Building the Kantorovich potential of four atoms on 8 sites of a kagome lattice

A finite lattice model has four atoms, at most one per site. Along two unit vectors at 60°, the sites are A (2,0), B (4,0), C (0,1), D (1,1), E (2,1), F (3,1), G (0,2), H (2,2):

     A   B
  C D E F
   G   H

The soft-core pair energy 200/(1 + r⁶/27) is rounded to w = 193, 100, 59, 15, 7, 3, 2 at squared distances r² = 1, 3, 4, 7, 9, 12, 13. The mean occupations are ρ = A 0.4, B 0.2, C 0.9, D 0.8, E 0.4, F 0.2, G 0.8, H 0.3. A plan is a mixture of configurations (lists of occupied sites) with these means, and V is the least mean repulsion of any plan. No quantum state with these occupations has less.

The pair energies are
   B   C   D   E   F   G   H
A 59 100 193 193 100  59  59
B      2  15 100 193   3  59
C        193  59   7 193  15
D            193  59 193 100
E                193 100 193
F                     15 193
G                         59

Given any potential u on the sites, call a configuration's repulsion minus its sum of u its net energy. If c is the lowest of the 70 net energies, averaging gives V ≥ c + Σ u_i ρ_i. Start from the Hartree potential Σ_{j≠i} w_ij ρ_j, rounded: u = A 418, B 136, C 379, D 527, E 481, F 279, G 413, H 292. The lowest is ADFG, with c = 619 − 418 − 527 − 279 − 413 = −1018, so V ≥ −1018 + 1623.3 = 605.3.

If every lowest configuration has at most k atoms in a set S, but ρ(S) > k, raising u on S by δ gains δ(ρ(S) − k), until a fuller configuration ties. Each step scans many sets for an S with a large gain. It lists the configurations that are lowest, then one that ties with them soonest and its present net energy.
1. S = CDG has ρ = 2.5 but gets 2 from ADFG. CDFG has 3 there, at 660 − 379 − 527 − 279 − 413 = −938, so δ = 80. Now u = (418, 136, 459, 607, 481, 279, 493, 292), c = −1178, V ≥ 645.3.
2. S = BCDEGH has ρ = 3.4 but gets at most 3 from ADFG, CDFG. BCDE has 4 there, at 562 − 136 − 459 − 607 − 481 = −1121, so δ = 57. Now u = (418, 193, 516, 664, 538, 279, 550, 349), c = −1349, V ≥ 668.1.
3. S = AD has ρ = 1.2 but gets 1 from BCDE, CDFG. ADGH has 2 there, at 663 − 418 − 664 − 550 − 349 = −1318, so δ = 31. Now u = (449, 193, 516, 695, 538, 279, 550, 349), c = −1380, V ≥ 674.3.
4. S = ACDEG has ρ = 3.3 but gets 3 from ADGH, BCDE, CDFG. CDEG has 4 there, at 931 − 516 − 695 − 538 − 550 = −1368, so δ = 12. Now u = (461, 193, 528, 707, 550, 279, 562, 349), c = −1416, V ≥ 677.9.
5. S = ACD has ρ = 2.1 but gets 2 from ADGH, BCDE, CDEG, CDFG. ACDH has 3 there, at 660 − 461 − 528 − 707 − 349 = −1385, so δ = 31. Now u = (492, 193, 559, 738, 550, 279, 562, 349), c = −1478, V ≥ 681.
6. S = ABCDG has ρ = 3.1 but gets 3 from ACDH, ADGH, BCDE, CDEG, CDFG. ABDG has 4 there, at 522 − 492 − 193 − 738 − 562 = −1463, so δ = 15. Now u = (507, 208, 574, 753, 550, 279, 577, 349), c = −1523, V ≥ 682.5.
7. S = BCGH has ρ = 2.2 but gets 2 from ABDG, ACDH, ADGH, BCDE, CDEG, CDFG. ACGH has 3 there, at 485 − 507 − 574 − 577 − 349 = −1522, so δ = 1. Now u = (507, 209, 575, 753, 550, 279, 578, 350), c = −1525, V ≥ 682.7.

The lowest configurations can now be mixed into ρ, and such a plan attains the bound:
probability | configuration | repulsion | sum of u
0.3 | CDEG | 193 + 59 + 193 + 193 + 193 + 100 = 931 | 2456
0.2 | ACGH | 100 + 59 + 59 + 193 + 15 + 59 = 485 | 2010
0.2 | CDFG | 193 + 7 + 193 + 59 + 193 + 15 = 660 | 2185
0.1 | ABDG | 59 + 193 + 59 + 15 + 3 + 193 = 522 | 2047
0.1 | ACDH | 100 + 193 + 59 + 193 + 15 + 100 = 660 | 2185
0.1 | BCDE | 2 + 15 + 100 + 193 + 59 + 193 = 562 | 2087
Hence V = 0.3·931 + 0.2·485 + 0.2·660 + 0.1·522 + 0.1·660 + 0.1·562 = 682.7, which is 129.05 below the mean field, Σ_{i<j} w_ij ρ_i ρ_j = 811.75. Relative to that 129.05, the gap was 60% initially, 11% after step 2, 3.7% after step 4 and 0.15% after step 6.